A wire network of four cells at flux 3/8 per square

1 2 3
1 2 4

Equal digits mark the unit squares of one cell, and thin wires follow the cells' outlines. With f = 3/8 flux quanta per square, bound the lowest eigenvalue λ of (−i d/ds − a)², where a is the vector potential along a wire and junctions are Kirchhoff. In a superconductor, λ sets the Little–Parks shift of Tc.

Bounds are rounded outwards (lower ones down, upper ones up). Percentages come from the printed bounds.

From the picture's lower left corner, the junctions are at A(1, 2), B(2, 2), C(2, 1), D(3, 1), E(1, 0), F(2, 0). A ring of length P whose flux is δ from an integer costs at least (2πδ/P)². Share out each wire's kinetic energy among rings:

cells enclosed | wires | P | flux | level | share | share×level ≥
1 | AE AE′ | 6 | 3/4 | π²/144 | 1/2 | 0.034
3 | BC BD CD | 4 | 3/8 | 9π²/256 | 1/2 | 0.173
4 | CD CF DF | 4 | 3/8 | 9π²/256 | 1/2 | 0.173
1, 2 | AB AE′ BC CF EF | 8 | 3/2 | π²/64 | 1/2 | 0.077
2, 3, 4 | AB AE BD DF EF | 8 | 3/2 | π²/64 | 1/2 | 0.077

No wire's shares may exceed 1 in all, and each wire collects share×level from every ring through it. The phase θ is for later.

wire | cells beside it | ℓ | θ = 2πf∫x dy | share used | cost per probability
AB | 2 | 1 | 0 | 1 | 0.077 + 0.077 = 0.154
AE | 1, 2 | 2 | −3π/2 | 1 | 0.034 + 0.077 = 0.111
AE′ | 1 | 4 | 0 | 1 | 0.034 + 0.077 = 0.111
BC | 2, 3 | 1 | −3π/2 | 1 | 0.173 + 0.077 = 0.250
BD | 3 | 2 | −9π/4 | 1 | 0.173 + 0.077 = 0.250
CD | 3, 4 | 1 | 0 | 1 | 0.173 + 0.173 = 0.346
CF | 2, 4 | 1 | −3π/2 | 1 | 0.173 + 0.077 = 0.250
DF | 4 | 2 | −9π/4 | 1 | 0.173 + 0.077 = 0.250
EF | 2 | 1 | 0 | 1 | 0.077 + 0.077 = 0.154

The cheapest wire bounds the whole, so λ ≥ 0.111, set by AE and AE′. From above, London's trial state has constant modulus. If its phase winds (1, 1, 0, 0) times around the cells, its loop currents 2πj obey Kirchhoff's equations, with lengths as resistances and winding − flux as the source:

6j₁ − 2j₂ = 1 − 3/4
−2j₁ + 6j₂ − j₃ − j₄ = 1 − 3/4
−j₂ + 4j₃ − j₄ = −3/8
−j₂ − j₃ + 4j₄ = −3/8

Thus j = (8, 3, −20, −20)/168, and Σj×(right side) = 71/672. Times 4π², over the total length 15, this gives λ ≤ 0.2781. The windings (1, 1, 0, 1) give the next-lowest value, 0.4160.

Solving on each wire gives an exact count. The levels below k² number Σ⌊kℓ/π⌋ plus the negative pivots of the Hermitian matrix with diagonal Σ cot kℓ and off-diagonals −Σexp(iθ)/sin kℓ.

Here every kℓ is below π, so only the pivots count.

k | pivots, A to F | count
0.421 | 3.01, 3.37, 4.92, 2.76, 1.23, 5.7×10⁻⁵ | 0
0.4211 | 3.01, 3.37, 4.92, 2.76, 1.23, −0.0066 | 1

The count gives 0.177241 ≤ λ ≤ 0.177326. The rings reach 63% of that upper bound, and London's exceeds it by 57%.

The three methods at this and other fields:

flux f | rings' bound, best shares | λ | London's bound | windings
1/12 | 0.0406 | 0.0670 to 0.0671 | 0.0679 | (0, 0, 0, 0)
1/6 | 0.0873 | 0.171 to 0.172 | 0.209 | (0, 1, 0, 0)
1/4 | 0.147 | 0.225 to 0.226 | 0.235 | (0, 1, 0, 0)
1/3 | 0.0848 | 0.213 to 0.214 | 0.272 | (1, 1, 0, 0)
3/8 | 0.111 | 0.177241 to 0.177326 | 0.279 | (1, 1, 0, 0)
5/12 | 0.0522 | 0.139 to 0.140 | 0.319 | (1, 1, 0, 0)
1/2 | 0.0601 | 0.0976 to 0.0977 | 0.264 | (1, 1, 0, 1)